A ladder of bounds on the lowest ¹A₁, ³A₁ and ³B₂ levels of LiHe₂⁵⁺ (equilateral triangle, R = 1 bohr)

Two electrons move in the continuum around fixed nuclei: Li, He(1) and He(2) form an equilateral triangle of side R, where R = 1. In atomic units Ĥ = h₁ + h₂ + 1/r₁₂, with h = −∇²/2 − 3/r_Li − 2/r_He(1) − 2/r_He(2). Energies omit the nuclear repulsion, 4/1 + 2·6/1 = 16. The point group is C2v, with Li at (0, 0, 0.49), He(1) at (0, 0.50, −0.37) and He(2) at (0, −0.50, −0.37). In each of the sectors ¹A₁ (totally symmetric), ³A₁ and ³B₂ (transforming like y), the levels are E₀ ≤ E₁ ≤ …, with each multiplet counted once. Enclose E₀.

Bounds are rounded outwards (lower ones and ρ down, upper ones up). Percentage gaps come from the printed numbers.

The simplest bound unites the centres. With the hydrogen-like g_A = −∇²/2 − 7/r_A, h = (3/7)g_Li + (2/7)g_He(1) + (2/7)g_He(2), so dropping the repulsion and filling each g's shells gives at least −49 for singlets (1s²) and −30.625 for triplets (1s 2s). The states of h below −1.23 are counted by the eigenvalues above 1 of its Birman–Schwinger kernel. Expanding that in 1950 Sturmians, with a bound on the rest, shows that eigenvalue number 30 is at most 0.957, so there are only 29: 12×a₁ + 7×b₂ + 7×b₁ + 3×a₂. Gaussian orbitals |i⟩ approximate those, and 4×a₁ + 2×b₂ + 2×b₁ + a₂ more allow for correlation. Bounds on their residuals prove h ≥ Σ eᵢ|i⟩⟨i| − 1.23(1 − P), where P projects on all 38. These are the main ones used below, with their radius about the centre of charge, their mean inverse distance from each kind of centre (which shows where they sit) and their e:

orbital | √⟨r²⟩ | ⟨1/r_Li⟩ | ⟨1/r_He(1)⟩ | e
1a₁ | 0.659 | 2.59 | 1.29 | −8.902
2a₁ | 0.859 | 1.72 | 1.53 | −6.275
1b₂ | 0.957 | 1.02 | 1.61 | −5.446
3a₁ | 1.6 | 0.92 | 0.72 | −3.461
2b₂ | 1.5 | 0.91 | 0.86 | −2.992
4a₁ | 1.6 | 0.81 | 0.84 | −2.927
5a₁ | 2.0 | 0.72 | 0.64 | −2.571
3b₂ | 2.2 | 0.55 | 0.66 | −2.408

¹A₁ has 16·17/2 (a₁⊗a₁) + 9·10/2 (b₂⊗b₂) + 9·10/2 (b₁⊗b₁) + 4·5/2 (a₂⊗a₂) = 236 configurations. ³A₁ has 16·15/2 (a₁⊗a₁) + 9·8/2 (b₂⊗b₂) + 9·8/2 (b₁⊗b₁) + 4·3/2 (a₂⊗a₂) = 198 configurations. ³B₂ has 16·9 (a₁⊗b₂) + 9·4 (b₁⊗a₂) = 180 configurations. Without repulsion a configuration has its bare energy, the sum of its e. A state with an electron outside P is only known to lie above −8.902 − 1.23 = −10.132, a ceiling on every bound from these orbitals. Bazley's projection restores part of the repulsion: by Cauchy–Schwarz, 1/r₁₂ is at least the operator that is (Q r₁₂ Q)⁻¹ on a set Q of configurations and 0 elsewhere, so that replacement lowers every level.

Alone in Q, a configuration is lifted by 1/⟨r₁₂⟩, which is less than its true ⟨1/r₁₂⟩, while the others stay at their bare energies. The lowest few are:

sector | configuration | bare | ⟨r₁₂⟩ | bare + 1/⟨r₁₂⟩ | ⟨1/r₁₂⟩
¹A₁ | (1a₁)² | −8.902 − 8.902 = −17.804 | 0.7918 | −16.54 | 1.69
¹A₁ | 1a₁ 2a₁ | −8.902 − 6.275 = −15.177 | 0.8565 | −14.01 | 1.63
¹A₁ | (2a₁)² | −6.275 − 6.275 = −12.550 | 1.092 | −11.63 | 1.25
¹A₁ | 1a₁ 3a₁ | −8.902 − 3.461 = −12.363 | 1.544 | −11.72 | 0.896
³A₁ | 1a₁ 2a₁ | −8.902 − 6.275 = −15.177 | 1.176 | −14.33 | 0.966
³A₁ | 1a₁ 3a₁ | −8.902 − 3.461 = −12.363 | 1.587 | −11.73 | 0.737
³A₁ | 1a₁ 4a₁ | −8.902 − 2.927 = −11.829 | 1.688 | −11.24 | 0.712
³A₁ | 1a₁ 5a₁ | −8.902 − 2.571 = −11.473 | 1.903 | −10.95 | 0.629
³B₂ | 1a₁ 1b₂ | −8.902 − 5.446 = −14.348 | 1.214 | −13.52 | 0.940
³B₂ | 1a₁ 2b₂ | −8.902 − 2.992 = −11.894 | 1.472 | −11.21 | 0.805
³B₂ | 2a₁ 1b₂ | −6.275 − 5.446 = −11.721 | 1.270 | −10.93 | 0.901
³B₂ | 1a₁ 3b₂ | −8.902 − 2.408 = −11.310 | 2.200 | −10.86 | 0.543

With Q made of all configurations of the lowest orbitals (36 s in all), each sector's first two levels are bounded as follows:

orbitals | size of Q in ¹A₁ | E₀ ≥ | E₁ ≥ | size of Q in ³A₁ | E₀ ≥ | E₁ ≥ | size of Q in ³B₂ | E₀ ≥ | E₁ ≥
1 | 1 | −16.542 | −15.177 | 0 | −15.177 | −12.363 | 0 | −14.348 | −11.894
2 | 3 | −16.490 | −13.953 | 1 | −14.327 | −12.363 | 0 | −14.348 | −11.894
3 | 4 | −16.477 | −13.942 | 1 | −14.327 | −12.363 | 2 | −13.525 | −11.894
4 | 5 | −16.472 | −13.942 | 1 | −14.327 | −12.363 | 2 | −13.525 | −11.894
6 | 10 | −16.442 | −13.932 | 4 | −14.311 | −11.829 | 6 | −13.506 | −11.310
9 | 21 | −16.434 | −13.887 | 12 | −14.295 | −11.724 | 10 | −13.505 | −11.310
13 | 34 | −16.428 | −13.881 | 21 | −14.293 | −11.719 | 21 | −13.490 | −11.209
29 | 140 | −16.415 | −13.862 | 111 | −14.284 | −11.699 | 105 | −13.481 | −11.186
33 | 183 | −16.374 | −13.828 | 150 | −14.263 | −11.679 | 136 | −13.466 | −11.166
38 | 236 | −16.328 | −13.745 | 198 | −14.244 | −11.668 | 180 | −13.443 | −11.162

For a normalized ψ of K symmetrized correlated Gaussians, λ = ⟨Ĥ⟩ is an upper bound and r = (Ĥ − λ)ψ is the residual. If λ < ρ ≤ E₁, then (Ĥ − E₀)(Ĥ − ρ) ≥ 0, which gives Temple's E₀ ≥ λ − ‖r‖²/(ρ − λ). Even with half its kinetic energy, h is certified to stay above −13.8. So with T the electrons' kinetic energy and any s > 0, Ĥ + c ≥ (T + s)/2 for c = 27.6 + s/2. Dividing the product by Ĥ + c discounts the residual's short wavelengths, and gives the weighted bound E₀ ≥ λ − μ(ρ + c)/(ρ − λ) for a certified μ ≥ 2⟨r|(T + s)⁻¹|r⟩. Both norms are rounded up far enough to cover the rounding of λ.

¹A₁ has ρ = −13.745, s = 5 and c = 30.1:

K | λ | ‖r‖² | μ | Temple's bound | weighted bound | seconds
4 | −16.104 | 25.6 | 0.254 | −27.0 | −17.865 | 0.3
8 | −16.205 | 16.6 | 0.0843 | −22.96 | −16.766 | 0.7
16 | −16.234 | 8.78 | 0.0187 | −19.77 | −16.357 | 1.5
32 | −16.2414 | 4.07 | 0.00328 | −17.88 | −16.2629 | 3.1
64 | −16.24257 | 1.80 | 0.000364 | −16.964 | −16.24496 | 7.8
128 | −16.242700 | 0.766 | 3.31×10⁻⁵ | −16.550 | −16.242917 | 24
256 | −16.2427110 | 0.332 | 4.35×10⁻⁶ | −16.376 | −16.2427395 | 86

In the last row ρ − λ = 2.4977110, so the weighted bound subtracts 4.35×10⁻⁶·16.355/2.4977110 ≤ 0.0000285.

³A₁ has ρ = −11.668, s = 5 and c = 30.1:

K | λ | ‖r‖² | μ | Temple's bound | weighted bound | seconds
4 | −14.088 | 24.4 | 0.222 | −24.2 | −15.779 | 0.2
8 | −14.181 | 18.7 | 0.0897 | −21.63 | −14.839 | 0.5
16 | −14.216 | 9.79 | 0.0182 | −18.06 | −14.348 | 1.2
32 | −14.2233 | 4.84 | 0.00358 | −16.12 | −14.2492 | 2.8
64 | −14.22463 | 1.57 | 0.000362 | −14.839 | −14.22724 | 7.1
128 | −14.224764 | 0.770 | 3.91×10⁻⁵ | −14.526 | −14.225046 | 24
256 | −14.2247764 | 0.309 | 6.08×10⁻⁶ | −14.346 | −14.2248203 | 84

In the last row ρ − λ = 2.5567764, so the weighted bound subtracts 6.08×10⁻⁶·18.432/2.5567764 ≤ 0.0000439.

³B₂ has ρ = −11.162, s = 5 and c = 30.1:

K | λ | ‖r‖² | μ | Temple's bound | weighted bound | seconds
4 | −13.252 | 21.1 | 0.300 | −23.4 | −15.971 | 0.3
8 | −13.370 | 12.9 | 0.0957 | −19.22 | −14.191 | 0.6
16 | −13.412 | 9.03 | 0.0226 | −17.43 | −13.603 | 1.3
32 | −13.4216 | 3.76 | 0.00365 | −15.09 | −13.4522 | 2.7
64 | −13.42291 | 1.75 | 0.000501 | −14.197 | −13.42711 | 7.5
128 | −13.423093 | 0.791 | 6.26×10⁻⁵ | −13.773 | −13.423618 | 23
256 | −13.4231144 | 0.291 | 1.01×10⁻⁵ | −13.552 | −13.4231990 | 80

In the last row ρ − λ = 2.2611144, so the weighted bound subtracts 1.01×10⁻⁵·18.938/2.2611144 ≤ 0.0000846.

Here are the lower bounds together. In brackets is each one's gap to the best upper bound, relative to the ionization energy (the ion's ground energy, from a separate trial function, less this level's upper bound: −8.899 + 16.242 = 7.343 for ¹A₁, −8.899 + 14.224 = 5.325 for ³A₁, −8.899 + 13.423 = 4.524 for ³B₂).

method | ¹A₁ | ³A₁ | ³B₂
united centres | −49 (446%) | −30.625 (308%) | −30.625 (380%)
bare | −17.804 (21%) | −15.177 (18%) | −14.348 (20%)
Bazley, one configuration | −16.542 (4.1%) | −14.327 (1.9%) | −13.525 (2.3%)
Bazley, 38 orbitals | −16.328 (1.2%) | −14.244 (0.36%) | −13.443 (0.44%)
Temple | −16.376 (1.8%) | −14.346 (2.3%) | −13.552 (2.8%)
weighted | −16.2427395 (0.00039%) | −14.2248203 (0.00082%) | −13.4231990 (0.0019%)
E₀ ∈ | [−16.2427395, −16.2427110] | [−14.2248203, −14.2247764] | [−13.4231990, −13.4231144]

³A₁ − ¹A₁ is in [2.0178907, 2.0179631], and the first row whose bound on ³A₁ proves that order is "bare". ³B₂ − ¹A₁ is in [2.8195120, 2.8196251], and the first row whose bound on ³B₂ proves that order is "bare". Adding 16 for the centres puts ¹A₁ above −0.243, at least 6.979 above separated ground-state Li⁺ + He²⁺ + He²⁺ (at most −(3 − 5/16)² ≤ −7.222, by a screened 1s² trial function). Adding 16 for the centres puts ³A₁ above 1.775, at least 8.275 above separated ground-state Li²⁺ + He⁺ + He²⁺ (−9/2 − 2 = −6.5). The lowest triplet is ³A₁, as the same methods give ³B₂ ≥ −13.4231990, ³B₁ ≥ −12.292 and ³A₂ ≥ −10.825. The last trial functions have these means, which are not bounds (Σ runs over the electrons, and equivalent centres are averaged):

state | kinetic energy | r₁₂ | 1/r₁₂ | Σ1/r_Li | Σ1/r_He(1)
¹A₁ | 7.043 | 0.900 | 1.435 | 4.675 | 2.674
³A₁ | 8.633 | 1.22 | 0.926 | 4.227 | 2.776
³B₂ | 7.697 | 1.27 | 0.896 | 3.536 | 2.852